Quantum bond vibrations in a C₁₂H₈ skeleton with two five-membered rings and one six-membered ring

In a Su–Schrieffer–Heeger model without Coulomb terms, 12 π electrons in all, each of spin ½, move on 12 carbon atoms, bonded along 1–2–3–4–5–6–7–8–9–1, 3–8, 4–12–11–10–5. The one-electron matrix h has −t on each of the 14 bonds, and each t is the coordinate of its own untruncated oscillator, with the potential (t − 1)²/κ and the quantum ω. In units of an unstrained bond's hopping, κ = 1 and ω = 0.1. Enclose the ground energy E, counted from the free oscillators' zero-point energy.

Bounds are rounded outwards (lower ones down, upper ones up), and both terms of a bond's energy are rounded so as to lower it. The tables' gaps come from the printed numbers.

At t = 1, det(x + h) = (x − 1)(x + 1)(x² − 2)(x³ − x² − 4x + 1)(x⁵ + x⁴ − 6x³ − 3x² + 8x − 2). The occupied Hückel levels are −2.461, −1.938, −1.414, −1.000, −0.832, −0.305, which before rounding give −15.899. A Lewis structure that doubles 1–2, 3–4, 5–10, 6–7, 8–9, 11–12, at t = 2, gives E ≤ −6·3 = −18.

At any geometry the electrons' energy is at least −tr|X|, with X = h − μ, and tr|X| ≤ tr(A + XA⁻¹X)/2 for every matrix A > 0. That is quadratic in the t's, so H lies above a set of softened harmonic oscillators. For μ = 0 and a diagonal A, each atom adds −A/2. A bond gains −ct², with c the mean of 1/A on its two atoms, and its ground energy is −c/(1 − κc) + (ω/2)(√(1 − κc) − 1).
A = 2.5, as in McClelland's bound, gives E ≥ −12·1.25 − 14(0.6667 + 0.0113) = −24.492. Better, take A = 2.4 on the eight atoms with two bonds and 2.8 on the four atoms with three bonds:
five bonds of type 2–2: c = 5/12, 1 − κc = 7/12, energy −0.7143 − 0.0119
six bonds of type 2–3: c = 65/168, 1 − κc = 103/168, energy −0.6311 − 0.0109
three bonds of type 3–3: c = 5/14, 1 − κc = 9/14, energy −0.5556 − 0.01
So E ≥ −(8·2.4 + 4·2.8)/2 − 5·0.7262 − 6·0.642 − 3·0.5656 = −24.3798.

From above, relaxing the bonds to t = 1 + κp, with p the bond order, moves the levels to −3.77, −3.06, −2.29, −1.73, −1.29, −0.85, at an elastic cost of 5.124. From the unrounded levels, that determinant gives E ≤ −20.854, and mixing in states with one phonon and one electron–hole pair gives E ≤ −20.915 (30 ms). The unrounded levels' HOMO–LUMO gap goes from 0.065 to 0.910. The tables give upper minus lower bound relative to the upper bound's gain over Hückel, here 5.016. The choice A = |X|, with μ at the Fermi level, makes the inequality exact at one geometry. At the relaxed one its diagonal is 2.15, 1.96, 2.38, 2.38, 2.38, 2.09, 2.09, 2.38, 2.04, 2.04, 2.15, 1.96. The first two rows are worked above, and the last bound is a separate certificate with a full matrix A.
A | E ≥ | gap
a number | −24.492 | 71%
by number of bonds | −24.3798 | 69%
|X| with every t ≈ 1.56 | no bound: the oscillators are unstable | undefined
|X| at the relaxed geometry | no bound: the oscillators are unstable | undefined
optimized (0.1 s) | −21.282 | 7.3%

The optimized A leaves frequencies of 0.07, 0.13, 0.29, 0.36, 0.39, 0.51, 0.51, 0.62, 0.63, 0.68, 0.69, 0.74, 0.77, 0.79 times ω. Against the determinant it loses 0.428, 20% of that in the potential's minimum and 80% in zero-point energy, while the phonon admixture gains 0.061. Uncertified:
bonds | Hückel p | relaxed t | mean t in the lower bound
1–2, 11–12 | 0.49 | 1.39 | 1.59
1–9, 10–11 | 0.79 | 1.87 | 1.66
2–3, 4–12 | 0.68 | 1.79 | 1.55
3–4 | 0.42 | 1.34 | 1.51
3–8, 4–5 | 0.46 | 1.38 | 1.44
5–6, 7–8 | 0.70 | 1.80 | 1.61
5–10, 8–9 | 0.39 | 1.33 | 1.47
6–7 | 0.50 | 1.43 | 1.63

one change | range of relaxed t | E ≥, relaxed A | E ≥, optimized A | E ≤ | gap
ω = 0.03 | as above | unstable | −21.045 | −20.873 | 3.5%
ω = 0.3 | as above | unstable | −21.914 | −21.020 | 17%
ω = 0.5 | as above | unstable | −22.461 | −21.109 | 26%
ω = 1 | as above | unstable | −23.635 | −21.289 | 44%
κ = 0.1 | 1.04 to 1.08 | −16.512 | −16.486 | −16.391 | 19%
κ = 0.2 | 1.08 to 1.16 | −17.071 | −17.032 | −16.884 | 15%
κ = 0.3 | 1.11 to 1.24 | −17.618 | −17.568 | −17.379 | 13%
κ = 1.2 | 1.38 to 2.06 | unstable | −22.360 | −21.951 | 6.8%
κ = 1.5 | 1.44 to 2.35 | unstable | −23.995 | −23.529 | 6.1%